Contact wells on a ring

(a) A particle on a ring of length 5 has H = −d²/dx² − Σgᵢδ(x − xᵢ) (ħ²/2m = 1), with g = (3/2, 1/2, 1) at the points 0, 1, 3. Enclose the lowest energy E₀.
(b) As in (a), with g = (3/2, 1/2, 3/2).
(c) As in (a), with g = (3/2, 1/2, 2).

Bounds are rounded outwards (lower ones down, upper ones up). Gaps and percentages come from the rounded numbers as printed.

(a) At fixed values v on the wells, the least ∫(ψ′² + κ²ψ²) is κv·Mv. A stretch of length L adds coth κL to M's diagonal at both ends and −1/sinh κL between them. So E₀ ≥ −κ² exactly when κM − diag g ≥ 0, and as no off-diagonal entry is positive it is enough that κ(Mv)ᵢ ≥ gᵢvᵢ for one positive v. Rational e^κ makes M rational.

κ = ln(7/2) gives (coth, 1/sinh) = (53/45, 28/45) for L = 1 and (2417/2385, 392/2385) for L = 2. With v = (1, 1, 1),
  (670/477) ln(7/2) ≥ 3/2, as (Mv)₁ = 1742/795 − 28/45 − 392/2385 = 670/477
  (670/477) ln(7/2) ≥ 1/2, as (Mv)₂ = −28/45 + 1742/795 − 392/2385 = 670/477
  (90/53) ln(7/2) ≥ 1, as (Mv)₃ = −392/2385 − 392/2385 + 4834/2385 = 90/53
so E₀ ≥ −ln²(7/2) > −1.570.

κ = ln(5/2) gives (coth, 1/sinh) = (29/21, 20/21) for L = 1 and (641/609, 200/609) for L = 2. With v = (11, 7, 6),
  (11042/609) ln(5/2) ≥ 33/2, as (Mv)₁ = 5434/203 − 20/3 − 400/203 = 11042/609
  (2794/609) ln(5/2) ≥ 7/2, as (Mv)₂ = −220/21 + 494/29 − 400/203 = 2794/609
  (1364/203) ln(5/2) ≥ 6, as (Mv)₃ = −2200/609 − 200/87 + 2564/203 = 1364/203
so E₀ ≥ −ln²(5/2) > −0.840.

κ = ln(7/3) gives (coth, 1/sinh) = (29/20, 21/20) for L = 1 and (1241/1160, 441/1160) for L = 2. Then v = (2, 1, 1) has Mv = (4187/1160, 23/580, 1159/1160), and κv·Mv = (4187/580 + 23/580 + 1159/1160) ln(7/3) < 6 + 1/2 + 1 = Σgv². So E₀ ≤ −ln²(7/3) < −0.717.

So −0.840 ≤ E₀ ≤ −0.717, a gap of 15% of |E₀|. Numerically (uncertified) E₀ ≈ −0.8081. On the same scale the lower bounds −1.570 and −0.840 miss it by 94% and 3.9%, and the upper by 11%.

(b) κ = ln(7/2) gives (coth, 1/sinh) = (53/45, 28/45) for L = 1 and (2417/2385, 392/2385) for L = 2. With v = (1, 1, 1),
  (670/477) ln(7/2) ≥ 3/2, as (Mv)₁ = 1742/795 − 28/45 − 392/2385 = 670/477
  (670/477) ln(7/2) ≥ 1/2, as (Mv)₂ = −28/45 + 1742/795 − 392/2385 = 670/477
  (90/53) ln(7/2) ≥ 3/2, as (Mv)₃ = −392/2385 − 392/2385 + 4834/2385 = 90/53
so E₀ ≥ −ln²(7/2) > −1.570.

κ = ln(8/3) gives (coth, 1/sinh) = (73/55, 48/55) for L = 1 and (4177/4015, 1152/4015) for L = 2. With v = (8, 5, 7),
  (50464/4015) ln(8/3) ≥ 12, as (Mv)₁ = 76048/4015 − 48/11 − 8064/4015 = 50464/4015
  (11434/4015) ln(8/3) ≥ 5/2, as (Mv)₂ = −384/55 + 9506/803 − 8064/4015 = 11434/4015
  (43502/4015) ln(8/3) ≥ 21/2, as (Mv)₃ = −9216/4015 − 1152/803 + 58478/4015 = 43502/4015
so E₀ ≥ −ln²(8/3) > −0.963.

κ = ln(5/2) gives (coth, 1/sinh) = (29/21, 20/21) for L = 1 and (641/609, 200/609) for L = 2. Then v = (1, 1, 1) has Mv = (234/203, 234/203, 42/29), and κv·Mv = (234/203 + 234/203 + 42/29) ln(5/2) < 3/2 + 1/2 + 3/2 = Σgv². So E₀ ≤ −ln²(5/2) < −0.839.

So −0.963 ≤ E₀ ≤ −0.839, a gap of 13% of |E₀|. Numerically (uncertified) E₀ ≈ −0.9290. On the same scale the lower bounds −1.570 and −0.963 miss it by 69% and 3.7%, and the upper by 9.7%.

(c) κ = ln(7/2) gives (coth, 1/sinh) = (53/45, 28/45) for L = 1 and (2417/2385, 392/2385) for L = 2. With v = (1, 1, 1),
  (670/477) ln(7/2) ≥ 3/2, as (Mv)₁ = 1742/795 − 28/45 − 392/2385 = 670/477
  (670/477) ln(7/2) ≥ 1/2, as (Mv)₂ = −28/45 + 1742/795 − 392/2385 = 670/477
  (90/53) ln(7/2) ≥ 2, as (Mv)₃ = −392/2385 − 392/2385 + 4834/2385 = 90/53
so E₀ ≥ −ln²(7/2) > −1.570.

κ = ln 3 gives (coth, 1/sinh) = (5/4, 3/4) for L = 1 and (41/40, 9/40) for L = 2. With v = (3, 2, 5),
  (21/5) ln 3 ≥ 9/2, as (Mv)₁ = 273/40 − 3/2 − 9/8 = 21/5
  (47/40) ln 3 ≥ 1, as (Mv)₂ = −9/4 + 91/20 − 9/8 = 47/40
  (73/8) ln 3 ≥ 10, as (Mv)₃ = −27/40 − 9/20 + 41/4 = 73/8
so E₀ ≥ −ln²3 > −1.207.

κ = ln(11/4) gives (coth, 1/sinh) = (137/105, 88/105) for L = 1 and (14897/14385, 3872/14385) for L = 2. Then v = (1, 1, 2) has Mv = (4622/4795, 4622/4795, 51844/14385), and κv·Mv = (4622/4795 + 4622/4795 + 103688/14385) ln(11/4) < 3/2 + 1/2 + 8 = Σgv². So E₀ ≤ −ln²(11/4) < −1.023.

So −1.207 ≤ E₀ ≤ −1.023, a gap of 16% of |E₀|. Numerically (uncertified) E₀ ≈ −1.1808. On the same scale the lower bounds −1.570 and −1.207 miss it by 33% and 2.2%, and the upper by 13%.